Ising model on the simple cubic lattice, with J₁, J₂, W₁, W₂ and h

The infinite simple cubic lattice consists of the integer points (x, y, z), with metric R² = x² + y² + z². Each site has a spin σ = ±1, and H = Σ J σᵢσⱼ + Σ W σᵢσⱼσₖ − Σ h σᵢ, counting each pair once, with couplings labelled by symmetry class. W₁ acts on every image of the right triangle (0,0,0), (1,0,0), (0,1,0) (12 per site). W₂ acts on every image of the straight row (0,0,0), (1,0,0), (2,0,0) (3 per site).

class | R² | example | pairs per site
1 | 1 | (0,0,0) to (1,0,0) | 3
2 | 2 | (0,0,0) to (1,1,0) | 6

Bound the ground-state energy per site, E₀, for (J₁, J₂, W₁, W₂, h) = (5, 1, 1, 1, 2), (6, −1, 1, 1, 55), (6, 3, 1, −1, 10), (−4, 1, 1, 1, 26) and (12, 7, −5, 3, 45).

With spatial averages M = ⟨σ⟩, C = ⟨σᵢσⱼ⟩ and T = ⟨σᵢσⱼσₖ⟩, the energy per site is E = 3J₁C₁ + 6J₂C₂ + 12W₁T₁ + 3W₂T₂ − hM. An inequality that holds in every state of a small cluster can be averaged over all the cluster's symmetry images. That makes it a linear constraint on these moments in any configuration, periodic or not. Below, a, b, c, … are the values on a cluster's sites, in order, and brackets give the classes of their pairs. Each step adds a constraint that the last optimum violates, and minimizes E again. The steps were picked from a wider search, with the final certificate known.

For (5, 1, 1, 1, 2), E = −2M + 15C₁ + 6C₂ + 12T₁ + 3T₂. Term by term, E ≥ −38 at the moments (M, C₁, C₂, T₁, T₂) = (1, −1, −1, −1, −1).
On the pair a (0,0,0), b (1,0,0) [in class 1], L₁ = ⟨(1−a)(1−b)⟩ = 1 − 2M + C₁ ≥ 0. It was −2 at the last optimum; now linear programming gives E ≥ −36 at (0, −1, −1, −1, −1).
On the right triangle a (0,0,0), b (1,0,0), c (0,1,0) [ab, ac in class 1; bc in 2], ⟨(a+b+c)²⟩ = 3 + 4C₁ + 2C₂ ≥ 1, as the sum is odd, so L₂ = 1 + 2C₁ + C₂ ≥ 0. It was −2; now E ≥ −24 at (0, −1, 1, −1, −1).
On (0,0,0), (1,0,0), (2,0,0), add these lines, whose means follow the arrows:
  a + c → 2M
  ab + bc → 2C₁
  2abc → 2T₂
Over 2³ states the least sum is −2, so L₃ = 1 + M + C₁ + T₂ ≥ 0. It was −1; now E ≥ −68/3 at (1/3, −1/3, −1/3, −1, −1).
On the square a (0,0,0), b (1,0,0), c (0,1,0), d (1,1,0) [ab, ac, bd, cd in 1; ad, bc in 2], ⟨(a+b+c+d−1)²⟩ = 5 − 8M + 8C₁ + 4C₂ ≥ 1, so L₄ = 1 − 2M + 2C₁ + C₂ ≥ 0. It was −2/3; now E ≥ −21 at (0, −1, 1, −1, 0).
On (0,0,0), (1,0,0), (0,1,0) [ab, ac in 1; bc in 2; abc in T₁], L₅ = ⟨(1+a)(1+b)(1+c)⟩ = 1 + 3M + 2C₁ + C₂ + T₁ ≥ 0. It was −1; now E ≥ −98/5 at (1/5, −3/5, 3/5, −1, −3/5).
On (0,0,0), (1,0,0), (0,1,0) [bc in class 2; abc in T₁], ⟨(1−a)(1−b)(1+c) + (1−a)(1+b)(1−c)⟩ = 2 − 2M − 2C₂ + 2T₁, so L₆ = 1 − M − C₂ + T₁ ≥ 0. It was −4/5, but (1/5, −1/5, −1/5, −1, −1) still reaches −98/5.
On the square a (0,0,0), b (1,0,0), c (0,1,0), d (1,1,0), add:
  a + b + c + d → 4M
  2(ab + ac + bd + cd) → 8C₁
  2(ad + bc) → 4C₂
  3(abc + abd + acd + bcd) → 12T₁
Over 2⁴ states the least sum is −4, so L₇ = 1 + M + 2C₁ + C₂ + 3T₁ ≥ 0. It was −12/5; now E ≥ −32/3 at (1/3, −1/3, 1/3, −1/3, −1).
The certificate is E + 32/3 = (4/3)L₃ + (28/9)L₄ + (5/6)L₆ + (67/18)L₇ + (5/3)(1 + T₂), in which no term is negative. From above, a search of periodic cells suggests σ = −1 only where x + y − z ≡ 0 mod 3 (3-site cell). Per cell 6 of 9 and 6 of 18 pairs are antiparallel, which matches the optimum, so E₀ = −32/3.
Relative to the ordering energy (a uniformly random configuration’s energy minus this one’s), 32/3, the gap went 256%, 238%, 125%, 113%, 97%, 84%, 84%, 0, and dropping one constraint reopens it to 13% (L₃), 13% (L₄) or 84% (L₇). Dropping just L₆ costs nothing. The simpler choice of σ = −1 only where x + y + z ≡ 0 mod 2 (2-site cell, rock-salt order) has moments (0, −1, 1, 0, 0), so the certificate's nonzero term is 1 + T₂ = 1, and it lies (5/3)·1 = 5/3 above the lower bound.

For (6, −1, 1, 1, 55), E = −55M + 18C₁ − 6C₂ + 12T₁ + 3T₂. With L₁ to L₇, E ≥ −46 at (1, 1, −1, −1, −1).
On the sites of L₅, L₈ = ⟨(1+a)(1−b)(1−c)⟩ = 1 − M − 2C₁ + C₂ + T₁ ≥ 0. It was −4; now E ≥ −73/2 at (1/2, 0, 0, −1/2, −1).
On the sites of L₃, add:
  −(a + c) → −2M
  −(ab + bc) → −2C₁
  2abc → 2T₂
Over 2³ states the least sum is −2, so L₉ = 1 − M − C₁ + T₂ ≥ 0. It was −1/2; now E ≥ −35 at (1/2, 0, 0, −1/2, −1/2).
On the centred square a (0,−1,0), b (−1,0,0), c (0,0,0), d (1,0,0), e (0,1,0), add:
  −(a + b + d + e) → −4M
  −(ac + bc + cd + ce) → −4C₁
  ab + ad + be + de → 4C₂
  abc + acd + bce + cde → 4T₁
  2(ace + bcd) → 4T₂
Over 2⁵ states the least sum is −4, so L₁₀ = 1 − M − C₁ + C₂ + T₁ + T₂ ≥ 0. It was −1/2; now E ≥ −168/5 at (3/5, 1/5, 1/5, −1/5, −1/5).
On a (0,−1,0), b (−1,0,0), c (0,0,0), d (1,0,0), e (0,1,0), f (0,0,1), add:
  2c − 2(a + b + d + e + f) → −8M
  −2(ac + bc + cd + ce + cf) → −10C₁
  ab + ad + af + be + bf + de + df + ef → 8C₂
  abc + acd + acf + bce + bcf + cde + cdf + cef → 8T₁
  2(ace + bcd) → 4T₂
Over 2⁶ states the least sum is −6, so L₁₁ = 3 − 4M − 5C₁ + 4C₂ + 4T₁ + 2T₂ ≥ 0. It was −4/5; now E ≥ −67/2 at (1/2, 0, 1/4, −1/4, −1/2).
The certificate is E + 67/2 = (171/8)L₁ + 9L₆ + (1/4)L₉ + (5/2)L₁₀ + (1/8)L₁₁. Take σ = −1 only at (0,0,0), (2,1,0), (1,2,0), (1,0,1), (3,1,1), (0,2,1), (1,1,2), (0,1,3), with periods (2,2,2), (2,−2,2), (−2,2,2) (32-site cell). Per cell 48 of 96 and 72 of 192 pairs are antiparallel, which matches the optimum, so E₀ = −67/2.
Relative to the ordering energy, 67/2, the gap went 37%, 9.0%, 4.5%, 0.30%, 0, and dropping one constraint reopens it to 46% (L₁), 40% (L₆), 1.5% (L₉), 1.5% (L₁₀) or 0.30% (L₁₁). For general couplings the multipliers are (6J₁ + 9J₂ − 18W₁ − 3W₂ + 3h)/8 on L₁, 6W₁ − 3J₂ on L₆, (3W₂ + h − 6J₁ − 9J₂ − 30W₁)/4 on L₉, (6J₁ + 3J₂ + 18W₁ + 9W₂ − h)/2 on L₁₀ and (3J₂ + h − 6J₁ − 6W₁ − 9W₂)/8 on L₁₁. Varying W₂ alone, the proof holds for 2/3 ≤ W₂ ≤ 10/9. Above 10/9 the structure is beaten by σ = −1 only where x + y − z ≡ 0 mod 3 (3-site cell), with moments (1/3, −1/3, 1/3, −1/3, −1).

For (6, 3, 1, −1, 10), E = −10M + 18C₁ + 18C₂ + 12T₁ − 3T₂. With L₁ to L₁₁, E ≥ −21 at (0, 0, −1, 0, 1).
On (1,0,0), (0,1,0), (0,0,1) [all pairs in class 2], (a+b+c)² ≥ 1 gives L₁₂ = 1 + 3C₂ ≥ 0. It was −2; now E ≥ −49/3 at (1/3, 0, −1/3, −1/3, 1).
On the sites of L₃, add:
  −(a + c) → −2M
  ab + bc → 2C₁
  −2abc → −2T₂
Over 2³ states the least sum is −2, so L₁₃ = 1 − M + C₁ − T₂ ≥ 0. It was −1/3; now E ≥ −46/3 at (1/3, 0, −1/3, −1/3, 2/3).
On the regular tetrahedron a (0,0,0), b (1,1,0), c (1,0,1), d (0,1,1) [all pairs in class 2], ⟨(a+b+c+d−1)²⟩ = 5 − 8M + 12C₂ ≥ 1, so L₁₄ = 1 − 2M + 3C₂ ≥ 0. It was −2/3; now E ≥ −14 at (0, −1/3, −1/3, 0, 2/3).
On the centred octahedron a (0,0,−1), b (0,−1,0), c (−1,0,0), d (0,0,0), e (1,0,0), f (0,1,0), g (0,0,1), add:
  −3(a + b + c + e + f + g) − 4d → −22M
  3(ad + bd + cd + de + df + dg) → 18C₁
  ab + ac + ae + af + bc + be + bg + cf + cg + ef + eg + fg → 12C₂
  −(abd + acd + ade + adf + bcd + bde + bdg + cdf + cdg + def + deg + dfg) → −12T₁
  −2(adg + bdf + cde) → −6T₂
Over 2⁷ states the least sum is −10, so L₁₅ = 5 − 11M + 9C₁ + 6C₂ − 6T₁ − 3T₂ ≥ 0. It was −2; now E ≥ −13 at (1/3, −1/9, −1/9, −1/3, 5/9).
The certificate is E + 13 = L₄ + 5L₇ + (3/2)L₁₃ + 3L₁₄ + (1/2)L₁₅. Take σ = −1 only at (0,0,0), (1,1,0), (1,1,1), (0,0,2), with periods (2,0,0), (0,2,0), (0,0,3) (12-site cell). Per cell 20 of 36 and 40 of 72 pairs are antiparallel, which matches the optimum, so E₀ = −13.
Relative to the ordering energy, 13, the gap went 62%, 26%, 18%, 7.7%, 0, and dropping one constraint reopens it to 1.1% (L₄), 71% (L₇), 3.8% (L₁₃), 13% (L₁₄) or 7.7% (L₁₅). As C₁ = −1/9 − (1/18)L₄ + (2/9)L₇ − (1/3)L₁₃ − (5/18)L₁₄ + (1/9)L₁₅, any configuration within ε of E₀ has −1/9 − (2/9)ε ≤ C₁ ≤ −1/9 + (2/9)ε.

For (−4, 1, 1, 1, 26), E = −26M − 12C₁ + 6C₂ + 12T₁ + 3T₂. With L₁ to L₁₅, E ≥ −58/3 at (2/3, 1/3, 1/3, 0, 0).
On the sites of L₁₅, add:
  4d − 3(a + b + c + e + f + g) → −14M
  −3(ad + bd + cd + de + df + dg) → −18C₁
  ab + ac + ae + af + bc + be + bg + cf + cg + ef + eg + fg → 12C₂
  abd + acd + ade + adf + bcd + bde + bdg + cdf + cdg + def + deg + dfg → 12T₁
  2(adg + bdf + cde) → 6T₂
Over 2⁷ states the least sum is −10, so L₁₆ = 5 − 7M − 9C₁ + 6C₂ + 6T₁ + 3T₂ ≥ 0. It was −2/3; now E ≥ −19 at (5/7, 3/7, 3/7, 1/7, 1/7).
The certificate is E + 19 = 6L₁ + 3L₆ + 6L₈ + (3/2)L₉ + (1/2)L₁₆. Take σ = −1 only where 3x + y + 2z ≡ 0 mod 7 (7-site cell). Per cell 6 of 21 and 12 of 42 pairs are antiparallel, which matches the optimum, so E₀ = −19.
Relative to the ordering energy, 19, the gap went 1.8%, 0, and dropping one constraint reopens it to 7.7% (L₁), 21% (L₆), 21% (L₈), 11% (L₉) or 1.8% (L₁₆). The simpler choice of σ = −1 only at (0,0,0), with periods (1,1,1), (1,−1,1), (−1,1,1) (4-site cell) has moments (1/2, 0, 0, −1/2, 1/2), so the certificate's nonzero term is L₉ = 1, and it lies (3/2)·1 = 3/2 above the lower bound.

For (12, 7, −5, 3, 45), E = −45M + 36C₁ + 42C₂ − 60T₁ + 9T₂. With L₁ to L₁₆, E ≥ −83 at (0, 0, −1/3, 1, −1).
On the sites of L₅, L₁₇ = ⟨(1−a)(1−b)(1−c)⟩ = 1 − 3M + 2C₁ + C₂ − T₁ ≥ 0. It was −1/3; now E ≥ −388/5 at (−1/15, 1/15, −1/3, 1, −1).
On the tetrahedron a (0,0,0), b (1,0,0), c (0,1,0), d (0,0,1) [bc, bd, cd in class 2; abc, abd, acd in T₁], ⟨(1−a)(1−b)(1−c)(1−d) + (1−a)(1+b)(1+c)(1+d)⟩ = 2 − 2M + 6C₂ − 6T₁, so L₁₈ = 1 − M + 3C₂ − 3T₁ ≥ 0. It was −44/15; now E ≥ −354/7 at (1/7, −1/7, 5/7, 1, −1).
On a (0,0,0), b (1,0,0), c (2,0,0), d (0,1,0), e (1,1,0), f (2,1,0), g (0,0,1), k (1,0,1), l (2,0,1), m (1,1,1), add:
  −2(d + g + m) − 3(a + f + l) − 4c − 5(e + k) − 7b → −36M
  4(ab + bc) + 3(ad + ag + be + bk + cf + cl) + 2(ef + kl) + de + em + gk + km → 34C₁
  4(bf + bl) + 2(bd + bg + bm + fl) + ae + ak + ce + ck + dg + dm + ek + fm + gm + lm → 26C₂
  −(adg + bek + bem + bkm + dem + efm + gkm + klm) − 2(abd + abg + ade + agk + bde + bgk + cef + cfl + ckl) − 3(abe + abk + bce + bcf + bck + bcl + bef + bkl) → −50T₁
  2(abc + def + gkl) → 6T₂
Over 2¹⁰ states the least sum is −20, so L₁₉ = 10 − 18M + 17C₁ + 13C₂ − 25T₁ + 3T₂ ≥ 0. It was −96/7; now E ≥ −2342/83 at (1/83, −43/249, −27/83, 1/249, −209/249).
On a cluster of 9 sites, optimized weights (not listed), checked on all 2⁹ states, give L₂₀ = 13 − 23M + 22C₁ + 13C₂ − 17T₁ + 8T₂ ≥ 0. It was −520/249; now E ≥ −82/3 at (1/3, 1/9, −1/9, 1/9, −5/9).
The certificate is E + 82/3 = (10/13)L₁₀ + (20/39)L₁₄ + (343/78)L₁₈ + (21/13)L₁₉ + (11/26)L₂₀. Take σ = −1 only where y − z ≡ 0 mod 3 (3-site cell). Per cell 4 of 9 and 10 of 18 pairs are antiparallel, which matches the optimum, so E₀ = −82/3.
Relative to the ordering energy, 82/3, the gap went 204%, 184%, 85%, 3.2%, 0, and dropping one constraint reopens it to 18% (L₁₈), 48% (L₁₉) or 3.2% (L₂₀). Dropping just L₁₀ or L₁₄ costs nothing. The simpler choice of σ = −1 only where y + z ≡ 0 mod 2 (2-site cell) has moments (0, −1/3, −1/3, 0, 0), so the certificate's nonzero terms are L₁₀ = 1 and L₂₀ = 4/3, and it lies (10/13)·1 + (11/26)·(4/3) = 4/3 above the lower bound.

The searches whose results were kept took 2 s.